Free energy of the Ising model with couplings of both signs in a field on the bilayer triangular lattice with two types of bond

The infinite bilayer triangular lattice has sites A and B in each cell (x,y). With a bare letter meaning cell 0, the bonds of type 1 are the translates of A–A(1,0), A–A(0,1), A–A(1,−1), B–B(1,0), B–B(0,1) and B–B(1,−1); those of type 2 are the translates of A–B. Each site has a spin + or −, and δᵢⱼ is 1 for equal spins and 0 otherwise, while uᵢ is 1 for + and 0 for −. The Boltzmann weight has a factor (3/4)^δᵢⱼ for each bond of type 1, 6^δᵢⱼ for each bond of type 2 and (3/2)^uᵢ for each site. Up to a shift of the energy's zero, that is H = −ΣJσᵢσⱼ − hΣσᵢ with βJ₁ = −0.144, βJ₂ = 0.896 and βh = 0.203. Z sums these weights on a box of N sites with free boundaries. Bound p = lim (ln Z)/N, which is −βf per site.

Bounds are rounded outwards (lower ones down, upper ones up). Gaps and percentages come from the printed numbers.

Label sublattices by x − y mod 3, and give the states +, − independent probabilities (6/7, 1/7) on A₀, A₁, B₀ and B₁; (1/10, 9/10) on A₂ and B₂. By Gibbs–Bogoliubov, p is at least any state's entropy plus its mean log weight, here 0.38177 + (58/49) ln(3/4) + 0.38837 ln 6 + 0.60476 ln(3/2), so p ≥ 0.9823.

Order the sites by y, then x, then letter, and write the weight as a product of one factor W per site, which depends on that site and on a few earlier ones, its shield. Summing over the last site turns its W into a number R(shield), and so on backwards, so each site multiplies Z by between min R and max R. Moving a positive factor from some sites in one W to their translates in another leaves p unchanged, and can make R more even. Each site is numbered 0, and its shield 1, 2, … is the first k of its list, but always includes those before the semicolon, with which it interacts.
A: A(−1,0), A(1,−1), A(0,−1); B(−1,0), B(1,−1), B(0,−1), A(2,−1), B(2,−1), A(3,−1), A(−2,0), B(3,−1)
B: A, B(−1,0), B(1,−1), B(0,−1); B(2,−1), A(−1,0), A(2,−1), A(1,−1), B(3,−1), B(−2,0), A(3,−1)

With nothing moved, only the sites that interact with site 0 matter.
A: W = (3/4)^(δ₀₁ + δ₀₂ + δ₀₃) · (3/2)^u₀, so R(+++) = 81/128 + 1 = 209/128, R(++−) = R(+−+) = R(−++) = 27/32 + 3/4 = 51/32, R(+−−) = R(−+−) = R(−−+) = 9/8 + 9/16 = 27/16, R(−−−) = 3/2 + 27/64 = 123/64.
B: W = (3/4)^(δ₀₂ + δ₀₃ + δ₀₄) · 6^δ₀₁ · (3/2)^u₀, so R(++++) = 307/64, R(+++−) = R(++−+) = R(+−++) = 93/16, R(++−−) = R(+−+−) = R(+−−+) = 117/16, R(+−−−) = 9 + 27/64 = 603/64, R(−+++) = 849/128, R(−++−) = R(−+−+) = R(−−++) = 171/32, R(−+−−) = R(−−+−) = R(−−−+) = 9/2, R(−−−−) = 3/2 + 81/32 = 129/32.
Hence 51/32 × 129/32 ≤ e^(2p) ≤ 123/64 × 603/64, and 0.930 ≤ p ≤ 1.449.

At k = 3, move factors from 3,4 of B to 0,2 of B; 1 of A to 0 of A; 2 of A to 0 of A; 3 of A to 0 of A and 1 of B to 0 of A.
A: W = (3/4)^(−u₀ + δ₀₁ + δ₀₂ + δ₀₃) · (3/2)^u₀ · (13/14)^(3u₀ − u₁ − u₂ − u₃), so R(+++) = 0.844 + 1.249 = 2.093, R(++−) = R(+−+) = R(−++) = 1.0446 + 0.8698 ≈ 1.914, R(+−−) = R(−+−) = R(−−+) = 1.293 + 0.606 = 1.899, R(−−−) = 1.601 + 0.422 = 2.023.
B: W = (3/4)^(u₁ + δ₀₂ + δ₀₃ + δ₀₄) · 6^δ₀₁ · (3/2)^u₀ · (5/4)^(δ₀₂ − δ₃₄), so R(++++) = 2.848 + 0.600 = 3.448, R(+++−) = R(++−+) = 5.309, R(++−−) = 5.400, R(+−++) = 3.600, R(+−+−) = R(+−−+) = 5.590, R(+−−−) = 5.400 + 0.316 = 5.716, R(−+++) = 5.433, R(−++−) = R(−+−+) = 5.555, R(−+−−) = 3.825, R(−−++) = 5.175, R(−−+−) = R(−−−+) = 5.344, R(−−−−) = 3.731.
Hence, rounding outwards, 1.899 × 3.447 ≤ e^(2p) ≤ 2.093 × 5.717, and 0.939 ≤ p ≤ 1.242.

Next, arbitrary moved factors are optimized for each side separately, the lower one by a local search. The upper bound is then the Markov entropy decomposition, which replaces the entropy per site by that of a site given its shield. Gaps are relative to Δ = p − 0.9123, the gain over uniformly random states, which is 0.227 at the midpoint of the best bounds.
k | shield states | p ≥ | p ≤ | gap/Δ | time
3 | 24 | 1.011 | 1.193 | 80% | 0.1 s
4 | 32 | 1.071 | 1.187 | 51% | 0.1 s
5 | 64 | 1.074 | 1.187 | 50% | 0.2 s
6 | 128 | 1.123 | 1.157 | 15% | 0.2 s
7 | 256 | 1.132 | 1.148 | 7.0% | 0.2 s
8 | 512 | 1.1354 | 1.1438 | 3.7% | 0.4 s
9 | 1,024 | 1.1356 | 1.1434 | 3.4% | 0.8 s
10 | 2,048 | 1.1378 | 1.1415 | 1.6% | 3 s
11 | 4,096 | 1.1382 | 1.1410 | 1.2% | 12 s

Adding B(0,−1) for A and A(−1,0) for B at k = 6 divides the gap by 3.3, while adding B(1,−1) for A and B(2,−1) for B at k = 5 removes 2.6% of it. The Bethe approximation, 1.1346, lies 1.6% of Δ below the best lower bound. At k = 8, the upper bound is 1.449 with nothing moved, 1.3086 with one-site factors, 1.1457 with pairs, 1.1443 with triples and 1.1438 with four-site factors, as with all factors.

The local distribution that attains the k = 11 upper bound has, uncertified, ⟨δᵢⱼ⟩ = 0.432 on type 1, ⟨δᵢⱼ⟩ = 0.871 on type 2 and ⟨uᵢ⟩ = 0.564, against 0.395, 0.777 and 0.605 in the product state. With the weight (3/2)^(uᵢ) changed to w^(uᵢ), w = 5/4 gives p ≤ 1.0409 and w = 9/5 gives p ≤ 1.2464. As p is convex in ln w, with slope ⟨uᵢ⟩, chords to p ≥ 1.1382 prove 0.533 ≤ ⟨uᵢ⟩ ≤ 0.594, averaged over sites.